Which solvable potential comes closest to the exponential-cosine screened Coulomb potential?

In the continuum in three dimensions, H = −½∇² + V(r) in atomic units, with V(r) = −e^(−0.05r) cos(0.05r)/r. With n radial nodes, bound the levels (n = 0, ℓ = 0), (n = 0, ℓ = 1), (n = 1, ℓ = 1) and (n = 2, ℓ = 0) by pointwise comparison with solvable potentials. Errors, in brackets, are relative to the binding energy.

Bounds are rounded outwards (lower ones down, upper ones up). Errors and the gap come from the printed numbers.

Let U be V plus the centrifugal term. If U − W ≥ c everywhere, min–max puts each level above c plus W's level, and U − W ≤ c puts it below. Each c is proved in interval arithmetic, for rounded parameters. Only some of the forms tried are listed. On each side the last is the best, leaving aside any that barely improves on a simpler one. Errors are measured from the middle of the node count's interval.

For n = 0, ℓ = 0, U = −e^(−0.05r) cos(0.05r)/r, and a validated node count gives −0.4501175 < E < −0.4501174.
- The Coulomb form, W = ½[s(s − 1)/r² − b/r], has the level ½[−b²/(2n + 2s)²]. With s = 1 and b = 2: W = −1/r and U − W ≥ 0, tightest at r = ∞. Adding ½[−(2/2)²] ≈ −0.5000 gives E ≥ −0.500 (11%).
- Kratzer, with s = 0.98 and b = 1.91: W = −0.0098/r² − 0.955/r and U − W ≥ −0.0017, tightest at r ≈ 0.44 and ∞. Adding ½[−(1.91/1.96)²] ≈ −0.4748 gives E ≥ −0.477 (6.0%).
- The Eckart form, W = ½[s(s − 1)α²/sinh²(αr) − bα coth(αr)], has the level ½[−b²/(2n + 2s)² − α²(n + s)²] if b > 2α(n + s)². With α = 0.051, s = 1 and b = 2: W = −0.051 coth(0.051r) and U − W ≥ 0.05, tightest at r = 0. Adding ½[−(2/2)² − 0.051²] ≈ −0.501301 gives E ≥ −0.4514 (0.28%).
- Coulomb, with s = 1 and b = 2: W = −1/r and U − W ≤ 0.05, tightest at r = 0. Adding ½[−(2/2)²] ≈ −0.500000 gives E ≤ −0.45000 (0.026%).
- Eckart, with α = 0.021, s = 1 and b = 2: W = −0.021 coth(0.021r) and U − W ≤ 0.0501359, tightest at r ≈ 1.9. Adding ½[−(2/2)² − 0.021²] ≈ −0.5002205 gives E ≤ −0.450084 (0.0074%).
- From above, the search found no gain from moving s away from 1 in the Coulomb form.
The gap is 0.29%. This is how far the two best curves lie from U:
r | 0.28 | 0.67 | 1.3 | 2.4 | 3.8
probability inside r | 2% | 15% | 48% | 86% | 98%
Eckart, below | 0.00024 | 0.00056 | 0.00106 | 0.00185 | 0.00274
Eckart, above | 0.00010 | 0.00006 | 0.00001 | 0.00001 | 0.00012

For n = 0, ℓ = 1, U = −e^(−0.05r) cos(0.05r)/r + 1/r², and a validated node count gives −0.076060 < E < −0.076059.
- Kratzer, with s = 1.71 and b = 1.44: W = 0.60705/r² − 0.72/r and U − W ≥ −0.00019, tightest at r ≈ 2.8 and ∞. Adding ½[−(1.44/3.42)²] ≈ −0.08864 gives E ≥ −0.0889 (17%).
- Eckart, with α = 0.058, s = 2 and b = 2.03: W = 0.003364/sinh²(0.058r) − 0.05887 coth(0.058r) and U − W ≥ 0.058778, tightest at r ≈ 4.3. Adding ½[−(2.03/4)² − 0.116²] ≈ −0.135506 gives E ≥ −0.07673 (0.88%).
- Coulomb, with s = 2 and b = 1.99: W = 1/r² − 0.995/r and U − W ≤ 0.048149, tightest at r ≈ 4.1. Adding ½[−(1.99/4)²] ≈ −0.123753 gives E ≤ −0.07560 (0.60%).
- Eckart, with α = 0.039, s = 2.01 and b = 2.02: W = 0.00154389105/sinh²(0.039r) − 0.03939 coth(0.039r) and U − W ≤ 0.053545, tightest at r ≈ 5.1. Adding ½[−(2.02/4.02)² − 0.07839²] ≈ −0.129319 gives E ≤ −0.07577 (0.38%).

For n = 1, ℓ = 1, U = −e^(−0.05r) cos(0.05r)/r + 1/r², and a validated node count gives −0.010930 < E < −0.010929.
- Eckart, with α = 0.064, s = 2 and b = 2.11: W = 0.004096/sinh²(0.064r) − 0.06752 coth(0.064r) and U − W ≥ 0.06732, tightest at r ≈ 8.0 and ∞. Adding ½[−(2.11/6)² − 0.192²] ≈ −0.08027 gives E ≥ −0.0130 (19%).
- Coulomb, with s = 2 and b = 1.9: W = 1/r² − 0.95/r and U − W ≤ 0.04179, tightest at r ≈ 9.5. Adding ½[−(1.9/6)²] ≈ −0.05014 gives E ≤ −0.0083 (24%).
- Eckart, with α = 0.05, s = 2.02 and b = 2.05: W = 0.0025755/sinh²(0.05r) − 0.05125 coth(0.05r) and U − W ≤ 0.058298, tightest at r ≈ 14. Adding ½[−(2.05/6.04)² − 0.151²] ≈ −0.068998 gives E ≤ −0.01070 (2.1%).

For n = 2, ℓ = 0, U = −e^(−0.05r) cos(0.05r)/r, and a validated node count gives −0.011576 < E < −0.011575.
- Eckart, with α = 0.061, s = 1 and b = 2.09: W = −0.063745 coth(0.061r) and U − W ≥ 0.06364, tightest at r ≈ 7.6 and 110. Adding ½[−(2.09/6)² − 0.183²] ≈ −0.07741 gives E ≥ −0.0138 (19%).
- Coulomb, with s = 1 and b = 1.9: W = −0.95/r and U − W ≤ 0.04179, tightest at r ≈ 9.5. Adding ½[−(1.9/6)²] ≈ −0.05014 gives E ≤ −0.0083 (28%).
- Eckart, with α = 0.047, s = 1 and b = 2: W = −0.047 coth(0.047r) and U − W ≤ 0.054325, tightest at r ≈ 14. Adding ½[−(2/6)² − 0.141²] ≈ −0.065496 gives E ≤ −0.01117 (3.5%).

By these comparisons, the step from (n = 0, ℓ = 1) up to (n = 2, ℓ = 0) is between 0.0619 and 0.0656, which proves their order.